Is HBeCl linear or bent?

Let ρ be the departure of the H–Be–Cl angle of HBeCl from 180°, in radians, and model the bend as motion in a whole plane with radius ρ. In cm⁻¹,

H = −12.9∇² + V, V = 5310ρ² + 386ρ⁴.

V was fitted to CCSD(T)/def2-TZVPPD energies along a relaxed scan to ρ = 0.8 (rms error 0.5 cm⁻¹), and K = 12.9 comes from the mass-weighted length of that path's inner part; the rounded numbers define H. Its levels E(n, ℓ) have n radial nodes and angular momentum ℓ. Bound γ = 1 − 4[E(0,1) − E(0,0)]/[E(1,0) − E(0,0)], which is −1 for a harmonic linear molecule and +1 for a rigidly bent one. All claims are about this model, not about experiment.

Bounds, including derived ones, are rounded outwards (lower ones down, upper ones up). Slacks come from the printed numbers.

V is lowest at 180°, with harmonic quantum 2√(12.9·5310) = 523.4. Put t = ρ². The uncertainty relation in sector ℓ is ⟨−∇²⟩⟨t⟩ ≥ (ℓ + 1)², so a line under V(t) gives a bound. V exceeds its tangent at t = b by 386(t − b)². For ℓ = 0, b = 0.05 gives −0.965 + 2√(12.9·5348.6), so E(0,0) ≥ 524.38. For ℓ = 1, b = 0.1 gives −3.86 + 4√(12.9·5387.2), so E(0,1) ≥ 1050.6. For ℓ = 2, b = 0.1 gives −3.86 + 6√(12.9·5387.2), so E(0,2) ≥ 1577.8.

From above, the radial function ρ^p exp(−kt) has ⟨tʲ⟩ = (p + 1)…(p + j)/(2k)ʲ and kinetic energy 2Kk(1 + ℓ²/p), or 2Kk at ℓ = 0. For ℓ = 0, p = 0 and k = 10.2 give kinetic energy 263.16000 and ⟨V⟩ = 260.29412 + 1.85506, so E(0,0) ≤ 525.3092. For ℓ = 1, p = 1 and k = 10.3 give kinetic energy 531.4800 and ⟨V⟩ = 515.5340 + 5.4576, so E(0,1) ≤ 1052.472. For ℓ = 2, p = 2 and k = 10.3 give kinetic energy 797.2200 and ⟨V⟩ = 773.3010 + 10.9153, so E(0,2) ≤ 1581.437.

Barta's bound, the least local energy Hψ/ψ of a nodeless radial function, can follow the shape of V. The function exp(−10.8963t)(1 + 0.512t)^1.4 has local energy

(525.262 + 538.836t + 110.054t² + 181.241t³ + 101.188t⁴)/(1 + 0.512t)²,

which dips to 525.2622 at t = 0 and 525.2592 at t = 0.073. The table gives its minimum, checked by Sturm's theorem, and each bound's slack, which is its distance to the opposite bound in the last row of the final table, relative to the zero-point energy 525.3.

ℓ | Barta's function | bound | slack | slack of the tangent | slack from above
0 | exp(−10.8963t)(1 + 0.512t)^1.4 | 525.259 | 0.0091% | 0.18% | 0.00044%
1 | ρ exp(−14.89605t)(1 + 0.0783t)^60 | 1052.438 | 0.0033% | 0.35% | 0.0032%
2 | ρ² exp(−12.47t)(1 + 0.161t)^14 | 1581.30 | 0.024% | 0.69% | 0.0022%

E(1,0) has a node, so Barta's bound does not reach it. Write V = −18.6824 + 5479.84ρ² + 386(ρ² − 0.22)², and replace the square of R = ρ² − 0.22 by RPR ≤ R², where P projects on N states of the oscillator in front, as Bazley and Fox do. That lowers every level and leaves a finite matrix. With Ritz values from above, in N + 1 states:

N | E(0,0) | E(0,1) | E(0,2) | E(1,0) | γ | time
1 | [524.41, 525.31] | [1050.6, 1052.5] | [1578.7, 1581.5] | [1577.4, 1583.3] | [−1.008, −0.984] | 10 ms
2 | [525.30682, 525.30690] | [1052.4549, 1052.4551] | [1581.4255, 1581.4256] | [1579.6, 1583.3] | [−1.0001, −0.9930] | 10 ms
3 | [525.30688, 525.30690] | [1052.4550, 1052.4551] | [1581.4255, 1581.4256] | [1583.2573, 1583.2575] | [−0.993093, −0.993091] | 10 ms

So in this model HBeCl is close to the linear limit. E(1,0) − E(0,2), which is zero for an oscillator, lies in [1.8317, 1.8320]; first order in 386ρ⁴ gives 2·386·12.9/5310 = 1.88.

Gaps and ratios use the printed bounds unless stated. Intermediate decimals and uncertified values are each rounded from full precision. The verdict uses the row N = 3.